A wire with eight sharp bends

A hard-walled strip of width 1 has mitred corners. Its centre line comes from infinity, turns 120° left at A, runs 2, turns 30° left at B, runs 1, turns 60° right at C, runs 2, turns 60° left at D, runs 2, turns 60° right at E, runs 1.5, turns 60° left at F, runs 4, turns 135° right at G, runs 3.5, turns 105° left at H, and goes on for ever. Bound the eigenvalues λₙ of −∇² below the continuum's edge π².

Bounds are rounded outwards (lower ones down, upper ones up), and the sector's radius is rounded down. Gaps and binding energies come from the printed numbers.

A 45° sector of radius 2.613 fits into the outer corner at G, out to the inner corner. The first zero of J₄ is below 7.589, so λ₁ ≤ (7.589/2.613)² ≤ 8.436, which is already below the edge.

Let the two leads start 1/4 beyond the first and last inner corners. Cut each lead off. A hard wall at the cut raises the levels. A Robin wall with the coefficient κ = √(t − ε), where t is that lead's threshold, can only lower any level that lies below the energy ε. With ε at the edge, finite elements (Lehmann–Goerisch from below, Ritz from above) bracket the count:

lead kept, in widths | Robin levels ≥ | hard levels ≤ | count | time
0 | 6.974, 7.492, 8.188, 9.470, 9.764, 10.30 | 6.978, 8.539, 9.475, 9.542, 9.788, 10.34 | 5 | 0.7 s
1/2 | 6.975, 7.798, 8.498, 9.470, 9.764, 10.29 | 6.978, 8.046, 8.896, 9.473, 9.774, 10.32 | 5 | 0.7 s
3/2 | 6.975, 7.900, 8.641, 9.470, 9.765, 10.28 | 6.978, 7.923, 8.687, 9.472, 9.770, 10.31 | 5 | 0.9 s

Putting ε at each level gives the lower bounds below, and trial tails that decay at the rate κ give the upper ones. Binding is the edge minus the upper bound.

n | κ | lower | upper | binding/edge | gap/binding
1 | 1.7 | 6.97626 | 6.97662 | 29.3% | 0.012%
2 | 1.397 | 7.898 | 7.914 | 19.8% | 0.82%
3 | 1.097 | 8.6594 | 8.6641 | 12.2% | 0.39%
4 | 0.6309 | 9.47127 | 9.47136 | 4.04% | 0.023%
5 | 0.3204 | 9.76675 | 9.76683 | 1.04% | 0.078%

The earlier Robin levels give the slightly better λ₂ ≥ 7.900.

By these tables, exactly five levels lie below the edge. By the same method, a lone bend has its lowest level in [9.8597, 9.8599] at 30°, [9.7195, 9.7199] at 60°, [8.6429, 8.6454] at 105°, [7.9131, 7.9186] at 120° and [6.9769, 6.9784] at 135°. So by the upper bounds λ₁ binds 1.00 times as strongly as the sharpest bend alone. The table gives the trial probabilities (uncertified).

n | AB | BC | CD | DE | EF | FG | GH | both ends
1 | <0.1% | <0.1% | <0.1% | <0.1% | <0.1% | 49.9% | 50.1% | <0.1%
2 | 49.5% | 0.7% | 0.1% | <0.1% | <0.1% | <0.1% | <0.1% | 49.7%
3 | <0.1% | <0.1% | <0.1% | <0.1% | <0.1% | 0.5% | 48.3% | 51.2%
4 | 0.8% | 4.1% | 20.8% | 35.4% | 26.7% | 11.9% | 0.1% | 0.2%
5 | 4.3% | 17.4% | 33.3% | 5.6% | 18.7% | 19.0% | 0.1% | 1.6%